Density-matrix bounds for thionitrous acid (HSNO) as N–S–H bends, (8e, 8o)

The model geometry is planar Cs, with these bond lengths in Å: N–S 1.87; N–O 1.16; S–H 1.35. Angles: O–N–S 116°, H–S–N 90°. Dihedral: H–S–N–O 180°. From there the angle N–S–H is set to θ = 75°, 90°, 105°, 120°, 135°, 150° and 165°, the two arms turning rigidly in the molecular plane. At each point H is the Coulomb Hamiltonian of 8 electrons in the 8 natural orbitals of a ¹A′ CASSCF/cc-pVDZ solution, with 12 inner orbitals (10 a′, 2 a″) kept full. This finite model is defined by its integrals in double precision, and its lower bounds say nothing about the continuum.

Orbitals at 90° (Cs labels; main atomic weights):
1 (a′): σ(N–O, S–H); S 3p 37%, H 1s 27%, O 2p 18%
2 (a′): σ(N–O, S–H); O 2p 37%, N 2p 26%, S 3p 18%
3 (a′): σ(N–S); N 2p 51%, S 3p 46%
4 (a″): π(N–O); O 2p 58%, N 2p 40%
5 (a″): π*(N–O); N 2p 55%, O 2p 40%
6 (a′): σ*(N–S); S 3p 45%, N 2p 36%
7 (a′): σ*(N–O, S–H); H 1s 23%, N 2p 21%, O 2p 18%
8 (a′): σ*(N–O, S–H); H 1s 28%, S 3p 23%, N 2p 17%

E(θ) is H's lowest singlet eigenvalue, in millihartree (mEh) from −527.325 hartree. The correlation energy will mean its depth below the restricted Hartree–Fock solution of H that is reached from Φ, the closed-shell determinant of these orbitals with most weight in that state. How do the lower bounds hold up along this path, and do MP2 or coupled cluster fall below them?

Energy bounds are rounded outwards (lower ones down, upper ones up), and MP2, CCSD and CCSD(T) energies towards E. The bounds' gaps, and the percentages that follow, come from the printed numbers.

⟨H⟩ is linear in the one- and two-electron density matrices (the moments), so its minimum under conditions that every state obeys is a lower bound, here certified in interval arithmetic. The minimizing moments are called the optimum. With annihilators a, occupations n = a†a and their total N, ⟨B†B⟩ ≥ 0 for any linear combination B of monomials aa (D), a†a† (Q) or a†a (G). For aaa (T1) or a†aa (T2), the three-electron terms cancel in ⟨B†B + BB†⟩ ≥ 0. The moments are spin-invariant, and obey the sum rules ⟨X(N − 8)⟩ = ⟨XS_z⟩ = 0 for X = 1 or a†a.

Full CI gives the trial state Ψ (¹A′), which is numerically exact, so the gaps below are the lower bounds' own slack.
θ | natural occupations | weight of Φ | correlation energy | E ≤
75° | 1.98 1.97 1.94 1.92 0.08 0.06 0.03 0.02 | 0.91 | 141 | −130.891
90° | 1.98 1.98 1.95 1.92 0.08 0.05 0.02 0.02 | 0.91 | 139 | −138.458
105° | 1.98 1.98 1.95 1.92 0.08 0.05 0.02 0.02 | 0.92 | 138 | −132.094
120° | 1.98 1.97 1.94 1.92 0.08 0.06 0.02 0.02 | 0.91 | 139 | −115.516
135° | 1.98 1.97 1.93 1.92 0.08 0.07 0.02 0.02 | 0.91 | 141 | −91.546
150° | 1.98 1.97 1.92 1.89 0.11 0.08 0.02 0.02 | 0.89 | 144 | −63.676
165° | 1.98 1.97 1.92 1.85 0.16 0.08 0.02 0.02 | 0.87 | 146 | −35.823

Lower bounds, with each gap as a share of the correlation energy:
θ | DQ | DQG | DQG+T1 | DQG+T1+T2
75° | −846 (507%) | −138.88 (5.7%) | −133.66 (2.0%) | −131.334 (0.31%)
90° | −887 (539%) | −146.46 (5.8%) | −141.09 (1.9%) | −138.885 (0.31%)
105° | −923 (573%) | −140.32 (6.0%) | −134.78 (1.9%) | −132.518 (0.31%)
120° | −954 (603%) | −123.78 (5.9%) | −118.31 (2.0%) | −115.943 (0.31%)
135° | −991 (638%) | −99.75 (5.8%) | −94.43 (2.0%) | −91.973 (0.30%)
150° | −1013 (659%) | −71.62 (5.5%) | −66.54 (2.0%) | −64.080 (0.28%)
165° | −980 (647%) | −42.86 (4.8%) | −38.55 (1.9%) | −36.195 (0.25%)
mean seconds | 0.1 | 0.2 | 0.5 | 4.1

Next is the DQG optimum, uncertified. An eigenvalue is the least value of a condition's mean square over B with coefficients of norm 1 (– if above −10⁻⁵).
θ | DQG gap | largest difference from Ψ's occupations | T1 eigenvalue | T2 eigenvalue | gap closed by T1
75° | 7.989 | 0.0094 | −0.0066 | −0.010 | 65%
90° | 8.002 | 0.0093 | −0.0066 | −0.010 | 67%
105° | 8.226 | 0.0096 | −0.0072 | −0.011 | 67%
120° | 8.264 | 0.010 | −0.0076 | −0.011 | 66%
135° | 8.204 | 0.010 | −0.0084 | −0.011 | 65%
150° | 7.944 | 0.011 | −0.0091 | −0.012 | 64%
165° | 7.037 | 0.011 | −0.0086 | −0.012 | 61%

At 90°, Ψ has the leading weights |22220000⟩ 0.915, |22202000⟩ 0.029, |22020200⟩ 0.022 (digits are occupations of that point's natural orbitals, in order). The DQG optimum violates T1, for example on orbitals 3 [σ(N–S)], 4 [π(N–O)], 5 [π*(N–O)] and 6 [σ*(N–S)]. Take B₁ = a₆↓a₆↑a₄↑ and B₂ = a₆↑a₅↓a₃↑ (braces are anticommutators).
rounded mean of | Ψ | DQG
{B₁†, B₁} = n₄↑n₆↑n₆↓ + (1−n₄↑)(1−n₆↑)(1−n₆↓) = 1 − n₄↑ − n₆↑ − n₆↓ + n₄↑n₆↑ + n₄↑n₆↓ + n₆↑n₆↓ | 0.0581 | 0.0601
{B₂†, B₂} = n₃↑n₅↓n₆↑ + (1−n₃↑)(1−n₅↓)(1−n₆↑) | 0.0015 | −0.0005
{B₁†, B₂} = −[n₆↑ + (1−n₆↑)]a†₄↑a†₆↓a₅↓a₃↑ = −a†₄↑a†₆↓a₅↓a₃↑ | 0.0063 | 0.0142
The last column's −0.0005 for B₂ is already impossible, and the cross term makes it worse. For B = B₁ − 3B₂, ⟨B†B + BB†⟩ = 0.0601 − 9×0.0005 − 6×0.0142 = −0.0296, against 0.0338 in Ψ. Alone, this 2×2 block gives E ≥ −146.21, closing 3.1% of the gap.

That optimum also violates T2, for example on orbitals 3 [σ(N–S)], 4 [π(N–O)], 5 [π*(N–O)] and 6 [σ*(N–S)]. Take B₁ = a†₃↓a₆↓a₄↑ and B₂ = a†₃↓a₅↓a₃↑.
rounded mean of | Ψ | DQG
{B₁†, B₁} = (1−n₃↓)n₄↑n₆↓ + n₃↓(1−n₄↑)(1−n₆↓) = n₃↓ − n₃↓n₄↑ − n₃↓n₆↓ + n₄↑n₆↓ | 0.0593 | 0.0591
{B₂†, B₂} = n₃↑(1−n₃↓)n₅↓ + (1−n₃↑)n₃↓(1−n₅↓) | 0.0023 | −0.0004
{B₁†, B₂} = [(1−n₃↓) + n₃↓]a†₄↑a†₆↓a₅↓a₃↑ = a†₄↑a†₆↓a₅↓a₃↑ | −0.0063 | −0.0142
The last column's −0.0004 for B₂ is already impossible, and the cross term makes it worse. For B = B₁ + 3B₂, ⟨B†B + BB†⟩ = 0.0591 − 9×0.0004 − 6×0.0142 = −0.0297, against 0.0422 in Ψ. Alone, this 2×2 block gives E ≥ −146.31, closing 1.9% of the gap.

At 120°, where the DQG gap is largest in mEh, Ψ has the leading weights |22220000⟩ 0.913, |22202000⟩ 0.029, |22020200⟩ 0.023. The DQG optimum violates T2, for example on orbitals 3 [σ(N–S)], 4 [π(N–O)], 5 [π*(N–O)] and 6 [σ*(N–S)]. Take B₁ = a†₃↓a₄↓a₄↑ and B₂ = a†₆↑a₅↑a₄↑.
rounded mean of | Ψ | DQG
{B₁†, B₁} = (1−n₃↓)n₄↑n₄↓ + n₃↓(1−n₄↑)(1−n₄↓) = n₃↓ − n₃↓n₄↑ − n₃↓n₄↓ + n₄↑n₄↓ | 0.0551 | 0.0535
{B₂†, B₂} = n₄↑n₅↑(1−n₆↑) + (1−n₄↑)(1−n₅↑)n₆↑ | 0.0014 | 0.0008
{B₁†, B₂} = [n₄↑ + (1−n₄↑)]a†₄↓a†₆↑a₅↑a₃↓ = a†₄↓a†₆↑a₅↑a₃↓ | 0.0065 | 0.0149
In the last column the cross term's size exceeds the Cauchy–Schwarz limit √(0.0535×0.0008) = 0.0065. For B = B₁ − 3B₂, ⟨B†B + BB†⟩ = 0.0535 + 9×0.0008 − 6×0.0149 = −0.0287, against 0.0287 in Ψ. Alone, this 2×2 block gives E ≥ −123.66, closing 1.5% of the gap.

That optimum also violates T1, for example on orbitals 3 [σ(N–S)], 4 [π(N–O)], 5 [π*(N–O)] and 6 [σ*(N–S)]. Take B₁ = a₆↓a₆↑a₄↑ and B₂ = a₆↑a₅↓a₃↑.
rounded mean of | Ψ | DQG
{B₁†, B₁} = n₄↑n₆↑n₆↓ + (1−n₄↑)(1−n₆↑)(1−n₆↓) = 1 − n₄↑ − n₆↑ − n₆↓ + n₄↑n₆↑ + n₄↑n₆↓ + n₆↑n₆↓ | 0.0586 | 0.0607
{B₂†, B₂} = n₃↑n₅↓n₆↑ + (1−n₃↑)(1−n₅↓)(1−n₆↑) | 0.0023 | 0.0007
{B₁†, B₂} = −[n₆↑ + (1−n₆↑)]a†₄↑a†₆↓a₅↓a₃↑ = −a†₄↑a†₆↓a₅↓a₃↑ | −0.0065 | −0.0149
In the last column the cross term's size exceeds the Cauchy–Schwarz limit √(0.0607×0.0007) = 0.0065. For B = B₁ + 3B₂, ⟨B†B + BB†⟩ = 0.0607 + 9×0.0007 − 6×0.0149 = −0.0224, against 0.0403 in Ψ. Alone, this 2×2 block gives E ≥ −123.70, closing 1.0% of the gap.

At 165°, Ψ has the leading weights |22220000⟩ 0.868, |22202000⟩ 0.067, |22020200⟩ 0.027. The DQG optimum violates T1, for example on orbitals 3 [π(N–O)], 4 [σ(N–S)], 5 [σ*(N–S)] and 6 [π*(N–O)]. Take B₁ = a₅↑a₃↓a₃↑ and B₂ = a₆↑a₄↓a₃↑.
rounded mean of | Ψ | DQG
{B₁†, B₁} = n₃↑n₃↓n₅↑ + (1−n₃↑)(1−n₃↓)(1−n₅↑) = 1 − n₃↑ − n₃↓ − n₅↑ + n₃↑n₃↓ + n₃↑n₅↑ + n₃↓n₅↑ | 0.103 | 0.108
{B₂†, B₂} = n₃↑n₄↓n₆↑ + (1−n₃↑)(1−n₄↓)(1−n₆↑) | 0.001 | 0.000
{B₁†, B₂} = [n₃↑ + (1−n₃↑)]a†₃↓a†₅↑a₆↑a₄↓ = a†₃↓a†₅↑a₆↑a₄↓ | 0.006 | 0.020
In the last column B₂ has a mean square of about zero, which by Cauchy–Schwarz leaves no room for such a cross term. For B = B₁ − 4B₂, ⟨B†B + BB†⟩ = 0.108 + 16×0.000 − 8×0.020 = −0.052, against 0.071 in Ψ. Alone, this 2×2 block, the better of two tried, gives E ≥ −42.78, closing 1.1% of the gap.

MP2, CCSD (iterated from the CISD amplitudes) and CCSD(T) are floating-point values for the same H, on the restricted Hartree–Fock solution that Φ relaxes to.
θ | HOMO–LUMO gap (hartree) | MP2 | CCSD | CCSD(T)
75° | 0.76 | −104.3 | −129.89 | −130.26
90° | 0.78 | −112.2 | −137.47 | −137.84
105° | 0.78 | −105.7 | −131.09 | −131.48
120° | 0.76 | −88.2 | −114.47 | −114.90
135° | 0.69 | −61.8 | −90.46 | −90.94
150° | 0.56 | −28.7 | −62.52 | −63.10
165° | 0.47 | 2.8 | −34.50 | −35.23
All the values shown lie above the upper bounds, and so above E.

One point's lower bound and another's upper bound enclose E(165°) − E(90°), which the trial energies put at 102.635.
conditions | at least | at most | width over that
DQG | −42.86 − (−138.458) = 95.598 | −35.823 − (−146.46) = 110.637 | 15%
DQG+T1 | −38.55 − (−138.458) = 99.908 | −35.823 − (−141.09) = 105.267 | 5.2%
DQG+T1+T2 | −36.195 − (−138.458) = 102.263 | −35.823 − (−138.885) = 103.062 | 0.78%
DQG+T1 proves that 90° is the lowest of these points in this orbital space, whereas DQG cannot rule out 75° or 105°.